Three gravitating masses, 3, 4 and 5

In the 3D continuum (ħ = 1), three particles with masses 3, 4 and 5 have
H = p₁²/6 + p₂²/8 + p₃²/10 − 12/r₁₂ − 15/r₁₃ − 20/r₂₃.
E is the bottom of the spectrum at zero total momentum.

Final and intermediate bounds are rounded outwards (lower ones down, upper ones up), with their coefficients rounded in the safe direction and the minima after the result to the nearest. Gaps come from the printed bounds.

1. Pairs. If the momentum k is conjugate to a separation r, then ak² − g/r is a hydrogen atom, so at least −g²/(4a). A sum of such terms is at least the sum of their minima. If each particle splits its kinetic energy equally among its pairs, they get a = 7/48, 2/15, 9/80, and E ≥ −(144/(7/48) + 225/(2/15) + 400/(9/80))/4 ≥ −1557.7.

2. Pairs at zero total momentum. Each of these momenta is conjugate to its pair's separation, and is squared using p₁ + p₂ + p₃ = 0:
k₁₂ = 2p₁/3 − p₂/3, k₁₂² = 2p₁²/3 + p₂²/3 − 2p₃²/9
k₁₃ = 0.7p₁ − 0.3p₃, k₁₃² = 0.7p₁² − 0.21p₂² + 0.3p₃²
k₂₃ = 0.6p₂ − 0.4p₃, k₂₃² = −0.24p₁² + 0.6p₂² + 0.4p₃²
The kinetic energy is at least 0.136k₁₂² + 0.175k₁₃² + 0.194k₂₃², term by term:
p₁²: (2/3)·0.136 + 0.7·0.175 − 0.24·0.194 ≤ 1/6
p₂²: (1/3)·0.136 − 0.21·0.175 + 0.6·0.194 ≤ 1/8
p₃²: −(2/9)·0.136 + 0.3·0.175 + 0.4·0.194 ≤ 0.1
So E ≥ −(144/0.136 + 225/0.175 + 400/0.194)/4 ≥ −1101.6.

3. Local energy. The positive ψ = exp(−144r₁₂/7 − 225r₁₃/8 − 400r₂₃/9) cancels every 1/r, and by Barta's inequality E is at least the least value of
Hψ/ψ = −864/7 − 3375/16 − 4000/9 − (1350/7)·cos θ₁ − (1600/7)·cos θ₂ − 250·cos θ₃,
where θᵢ is the triangle's angle at i. With unit vectors eᵢ along the opposite sides, taken round the triangle, Σ wᵢ cos θᵢ = w₁w₂w₃(Σ 1/wᵢ² − |Σ eᵢ/wᵢ|²)/2. Dropping the square leaves (250·(1600/7)/(1350/7) + 250·(1350/7)/(1600/7) + (1600/7)·(1350/7)/250)/2 ≈ 341.78. So E ≥ −1120.6.

4. A trial state. Any state's mean energy bounds E from above. Put r₁₂ = x + y, r₁₃ = x + z, r₂₃ = y + z, with volume r₁₂r₁₃r₂₃ dx dy dz. For the weight exp(−αx − βy − γz), let Π = αβγ. In units of 1/Π³, the overlap (the integral of 1) is 2(α + β + γ)(αβ + αγ + βγ) − 4Π, and the integral of 1/r₁₂ is 2α²β² + (α + β + γ)Π. By parts, ψ = e^(−F) has ⟨p²⟩ = ⟨∇²F⟩/2. Take ψ = exp(−3r₁₂/2 − 2r₁₃ − 3r₂₃).
ψ² has (α, β, γ) = (7, 9, 10), Π = 630 and overlap 2·26·223 − 4·630 = 9076. 1/r₁₂ gives 2·63² + 16380 = 24318, 1/r₁₃ gives 2·70² + 16380 = 26180 and 1/r₂₃ gives 2·90² + 16380 = 32580.
Then p₁² gives (3/2)·24318 + 2·26180 = 88837, p₂² gives (3/2)·24318 + 3·32580 = 134217 and p₃² gives 2·26180 + 3·32580 = 150100. The kinetic energy is (1/6)·88837 + (1/8)·134217 + 0.1·150100 = 1118239/24 and the net attraction is 12·24318 + 15·26180 + 20·32580 = 1336116.
Multiplying the exponents by λ gives ⟨H⟩ ≤ 5.13369λ² − 147.214λ. At λ ≈ 14.34, E ≤ −147.214²/(4·5.13369) ≤ −1055.3.

Result: −1101.6 ≤ E ≤ −1055.3. Relative to the trial state's total binding, 1055.3, the gaps are 47.6% (equal shares), 4.4% (tuned shares) and 6.2% (local energy). A large basis gives −1055.8 (uncertified), 45.8 above the lower bound and 0.5 below the upper.

In the trial state at λ = 14.34, ⟨p₁²⟩ ≈ 2012.79, ⟨p₂²⟩ ≈ 3040.96 and ⟨p₃²⟩ ≈ 3400.83. The pair terms of step 2 then average:
12: 0.136·1599.77 − 12·38.4222 ≈ −243.5, against the minimum −264.7
13: 0.175·1790.60 − 15·41.3642 ≈ −307.1, against the minimum −321.4
23: 0.194·2701.84 − 20·51.4761 ≈ −505.4, against the minimum −515.5